Weighted cluster bounds for the extended Hubbard model on the diamond lattice at n = 1

Spin-½ electrons move on an infinite three-dimensional lattice with sites A and B in each cell. Each cell's bonds, with the far end's cell offset in brackets, are A–B, B–A(1,0,0), B–A(0,1,0), B–A(0,0,1). Each site has four bonds.

  H = Σ_bonds [−t T_ij + V q_i q_j] + Σ_sites (U/2) q_i²,

with T_ij = Σ_σ (c†_iσ c_jσ + h.c.) and q_i = n_i − 1. Here t = 1, V = 3 and U = 1. There is n = 1 electron per site, and e is the ground-state energy per site. How well do clusters of 2 to 8 sites bound e from below?

Bounds are rounded outwards (lower ones down, upper ones up), and levels are rounded down unless marked “about”. Unless stated otherwise, gaps and percentages come from the printed numbers.

Single bonds. Sharing each site's terms equally among its bonds writes H as a sum of two-site operators h.
  4 per cell: h = −T_12 + 3 q_1 q_2 + 0.125(q_1² + q_2²). Its covalent and even ionic singlets form [[0, −2], [−2, −2.75]]. With N = 0 to 4 electrons the lowest levels are 3.25, −0.875, −1.375 − 0.125√377 ≥ −3.8021, −0.875 and 3.25.
The minima add, so e ≥ 4 × (−3.8021)/2 = −7.6042.

Upper bounds come from trial states. Uncorrelated sites, filled at random so as to minimize just the on-site terms, have energy 0. A Hartree–Fock state (densities that differ by up to 1.96 on equivalent sites) gives e ≤ −5.69796. Separate rods holding 3/4 of the bonds, in matrix-product states of bond dimension 20, give e ≤ −5.63070. A gap is the distance from a lower bound to −5.69796, relative to the energy 5.69796 gained over the uncorrelated sites.

Anderson's clusters. Averaging a ground state over the lattice's symmetries keeps its energy and gives equivalent terms equal means. All sites are equivalent. So if a cluster operator h has the same total coefficient, for each type of term, as one cell of H, then 2e = ⟨h⟩, which is at least the lowest level λ of h over all sectors of particle number and Sᶻ. Particle–hole symmetry makes a chemical potential unnecessary. A cluster's means refer to the lowest state of h, or to a mixture if there are several. The table gives the lower bound on e when each total is shared equally, and when the shares are optimized. Sites are named by position, so B100 is site B of cell (1,0,0).
row | sites | shape | bonds | largest sector | equal weights | optimized | gap | seconds
(a) | A000 B000 A001 | path | 2 | 9 | −6.19574 | −6.06763 | 6.5% | <0.1
(b) | A000 B000 A001 A010 | star | 3 | 36 | −5.95340 | −5.80223 | 1.8% | <0.1
(c) | A000 B000 A001 A010 A100 | star | 4 | 100 | −5.83784 | −5.71011 | 0.21% | <0.1
(d) | B000 A001 B001 A010 B010 A011 | 6-ring | 6 | 400 | −5.96952 | −5.96952 | 4.8% | <0.1
(e) | A000 B000 A001 B001 A010 A100 | tree | 5 | 400 | −5.90220 | −5.70892 | 0.19% | 0.4
(f) | A001 B001 B010 A011 B100 A101 A110 | 6-ring, one dangling site | 7 | 1225 | −5.93075 | −5.79739 | 1.7% | 2
(g) | A001 B001 A002 B010 A011 B011 A101 | tree | 6 | 1225 | −5.86189 | −5.70707 | 0.16% | 1
(h) | B000 A001 B001 A010 B010 B100 A101 A110 | 8-ring | 8 | 4900 | −5.96531 | −5.96531 | 4.7% | 1
(i) | A011 B011 A012 A021 B101 B110 A111 B111 | tree | 7 | 4900 | −5.82012 | −5.70188 | 0.069% | 4
With equal weights (d), (e), (f), (g) and (h) each lose to some smaller cluster. Optimized, (b) with 4 sites beats every equal-weight row. At equal size, optimized (e) beats (d), (g) beats (f) and (i) beats (h) despite having fewer bonds.

Number the sites as listed, from 1. Row (a) has bonds 12 23. Its optimized weights round to
  h = −4(T_12 + T_23)/2 + 9.14(q_1² + q_3²)/2 − 8.14 q_2² + 12(q_1 q_2 + q_2 q_3)/2.
With 0, 1, 2, … electrons the lowest levels are about 13.00, 1.40, −12.135, −11.96, −12.135, 1.40, 13.00. The proved minimum gives e ≥ −12.13525/2 ≥ −6.06763.

Row (c) has bonds 12 23 24 25. Its optimized weights round to
  h = −4(T_12 + T_23 + T_24 + T_25)/4 + 10.92(q_1² + q_3² + q_4² + q_5²)/4 − 9.92 q_2² + 12(q_1 q_2 + q_2 q_3 + q_2 q_4 + q_2 q_5)/4.
The levels are about 13.00, 6.39, −11.420, −11.22, −11.16, −11.421, −11.16, −11.22, −11.420, 6.39, 13.00. The proved minimum gives e ≥ −11.42101/2 ≥ −5.71051. A separate certificate, not shown, has less rounded coefficients, and its own minimum over all particle numbers gives −5.71011.

Row (e) has bonds 12 23 25 26 34. Its optimized weights round to
  h = −3.03(T_12 + T_25 + T_26)/3 − 0.94 T_23 − 0.03 T_34 + 7.49(q_1² + q_5² + q_6²)/3 − 9.88 q_2² + 3.4 q_3² − 0.01 q_4² + 7.99(q_1 q_2 + q_2 q_5 + q_2 q_6)/3 + 4.01 q_2 q_3.
The levels are about 13.00, 5.38, −11.415, −11.406, −11.418, −11.418, −11.413, −11.418, −11.418, −11.406, −11.415, 5.38, 13.00. The proved minimum gives e ≥ −11.41793/2 ≥ −5.70897. A separate certificate with less rounded coefficients gives −5.70892.

Row (i) has bonds 12 23 24 27 57 67 78. In its certificate, h is the sum over rows of the coefficient times the average of the operators.
operators | equal share | mean at equal shares (uncertified) | optimized coefficient, rounded
T_ij, total −4:
  T_12, T_23, T_24, T_57, T_67, T_78 | 6/7 | 0.34 | −3.23
  T_27 | 1/7 | 0.18 | −0.77
q_i², total 1:
  q_1², q_3², q_4², q_5², q_6², q_8² | 3/4 | 0.99 | 4.55
  q_2², q_7² | 1/4 | 0.95 | −3.55
q_i q_j, total 12:
  q_1 q_2, q_2 q_3, q_2 q_4, q_5 q_7, q_6 q_7, q_7 q_8 | 6/7 | −0.95 | 4.7
  q_2 q_7 | 1/7 | −0.91 | 7.3
The levels are about 13.00, 4.23, −6.68, −8.26, −9.79, −11.27, −11.383, −11.392, −11.404, −11.392, −11.383, −11.27, −9.79, −8.26, −6.68, 4.23, 13.00. The proved minimum gives e ≥ −11.40384/2 = −5.70192. A separate certificate with less rounded coefficients gives −5.70188. Equal weights let ⟨T_12⟩ exceed ⟨T_27⟩ by 0.16, and the optimum brings both to about 0.20.

Reweighting (i) gains 0.11824, or 97% of its gap at equal weights. By the unrounded bounds of separate runs, reweighting only q_i q_j gives 99% of that gain, only q_i² gives 85% and only T_ij gives 12%. Reweighting all but q_i q_j gives 99%, all but q_i² gives 99% and all but T_ij gives 99%.

The gap 0.00392 of (i) splits among the terms of H by the difference of their uncertified means:
term | coefficient per site | mean in the bound | in the best trial state | part of the gap
T_ij | −2 | 0.20411 | 0.19636 | 0.0155
q_i² | 0.5 | 0.97935 | 0.98055 | 0.0006
q_i q_j | 6 | −0.96389 | −0.96592 | −0.0122

Result: −5.70188 ≤ e ≤ −5.69796, a gap of 0.069%. The lower bound comes from the separate certificate for row (i).